Pairing of 4 active electrons in shells of a cubic grain: quasi-spin bounds

Above four frozen levels, the model keeps three levels at ε = 0, 2, 5 (in model units), with room for Ω = 1, 6, 3 time-reversed pairs. All 4 electrons are paired (seniority 0). With p_j pairs in level j, and S₊ = Σ S_j₊ creating a pair in any state,
H = 4 p₂ + 10 p₃ − G S₊S₋, G = 0.5.
Bound the lowest energy E in this sector.

Bounds are rounded outwards (lower ones down, upper ones up), and the terms that go into them to the safe side. Gaps come from the printed numbers, unless stated otherwise.

The levels are quasi-spins 1/2, 3, 3/2, with S_j₊S_j₋ = p_j(Ω_j − p_j + 1). The Fermi sea p = (1, 1, 0) gives E ≤ 4 − 0.5·(1·1 + 1·6) = 0.5. The total quasi-spin is ≤ 5, so its Casimir gives S₊S₋ ≤ 2·9 = 18 and E ≥ 4 − 0.5·18 = −5. The state φ that attains 18 fills each level to 1/5, and has energy (1/5)·54 − 9 ≤ 1.800.

Schur complement. The state φ draws 2 of 10 places without replacement, so its energy variance is (2·8/9)·[396/10 − (54/10)²] ≤ 18.56. Orthogonal to φ the quasi-spin is ≤ 4, so S₊S₋ ≤ 1·8 and H ≥ 4 − 0.5·8 = 0. The lower root of (1.8 − E)(0 − E) = 18.56 gives E ≥ −3.502.

Pair vibrations (RPA). Close the lowest level, with one pair and energy 0. Let b = S_j₋/√Ω_j above and S_j₊/√Ω_j below. Then b†b is at most the number of excitations and [b, b†] ≤ 1, so Bogoliubov's sum of squares for true bosons, if stable, still bounds H from below. Give the bosons the coupling 0.26, and bound the other 0.24 of G by the Casimir. The modes solve
1/z + 6/(4 − z) + 3/(10 − z) = 1/0.26.
At z = 1.9774 the left side is at most 0.50572 + 2.96648 + 0.37395 < 1/0.26, so this chemical potential is stable, and the root below that is ≤ 0.5606. Its shift from the closed level gives the zero-point energy, and the extra pair counts at the chemical potential, so E ≥ 0 + 1.9774 − (0.5606 − 0) − 0.24·18 ≥ −2.904.

Two-level pieces. Write H as a sum of two pieces, each with one step of the spectrum and a share of G, so that E is at least the sum of their minima. With q pairs above level k, a piece is tridiagonal in q, for two quasi-spins that Perron–Frobenius makes maximal.
k | piece | quasi-spins | q | lowest ≥
1 | 4 q − 0.305 S₊S₋ | 1/2, 9/2 | 1 to 2 | 0.4023
2 | 6 q − 0.195 S₊S₋ | 7/2, 3/2 | 0 to 2 | −2.5499
Piece 1 has diagonal (0.95, 3.12) and off-diagonal −0.305·(4). Shifted by −0.4023, its pivots are 0.548, 0.00015 > 0.
Piece 2 has diagonal (−2.34, 4.05, 11.22) and off-diagonal −0.195·(6, √28). Shifted by 2.5499, its pivots are 0.210, 0.0782, 0.16 > 0.
Summing both, E ≥ −2.148.

Barta. No off-diagonal element of H is positive, so E is at least the least local energy Hψ/ψ of any ψ > 0. With the amplitude Π x_j^p_j on each placement of the 2 pairs, Hψ/ψ = Σ 2ε_j p_j − G[2 + (Σ p_j/x_j)(Σ (Ω_j − p_j) x_j)]. For x = 1, 0.344, 0.159, the four lowest of the 5 fillings p and the highest are
(0, 2, 0): 8 − 0.5·(2 + 5.814·2.853) ≥ −1.294
(1, 1, 0): 4 − 0.5·(2 + 3.907·2.197) ≥ −1.292
(0, 0, 2): 20 − 0.5·(2 + 12.5787·3.223) ≥ −1.271
(0, 1, 1): 14 − 0.5·(2 + 9.1963·3.038) ≥ −0.970
(1, 0, 1): 10 − 0.5·(2 + 7.2894·2.382) ≥ 0.318
So E ≥ −1.294.

The projected BCS state (S₁₊ + 0.36 S₂₊ + 0.15 S₃₊)²|0⟩/2! has a squared norm of about 1.15, the t² coefficient of (1 + t) (1 + 0.1296 t)⁶ (1 + 0.0225 t)³. It has ⟨p⟩ ≈ 0.734, 1.16, 0.107 and, from unrounded values, Σ 2ε_j⟨p_j⟩ ≤ 5.70449 and ⟨S₊S₋⟩ ≥ 13.75578, so E ≤ 5.70449 − 0.5·13.75578 ≤ −1.1734. Barta's least and greatest local energies Hψ/ψ for a converged ψ > 0 (5 components, 10 ms) give −1.1785 ≤ E ≤ −1.1784, with ⟨p⟩ ≈ 0.740, 1.16, 0.102. That upper bound is a gain of 1.6784 on the sea, of which this projected state misses 0.30%.

The column G = 0.5 gives the gap from each lower bound above to −1.1784, as a share of that gain. The other two use their own gains, and retuned, unrounded bounds.
method | G = 0.125 | G = 0.5 | G = 2 | time
Casimir | 1336% | 228% | 37% | <1 ms
Schur | 2485% | 138% | 2.5% | <1 ms
bosons | 21% | 103% | 24% | 30 ms
two-level pieces | 370% | 58% | 3.0% | 6 ms
Barta | 69% | 6.9% | 0.43% | 20 ms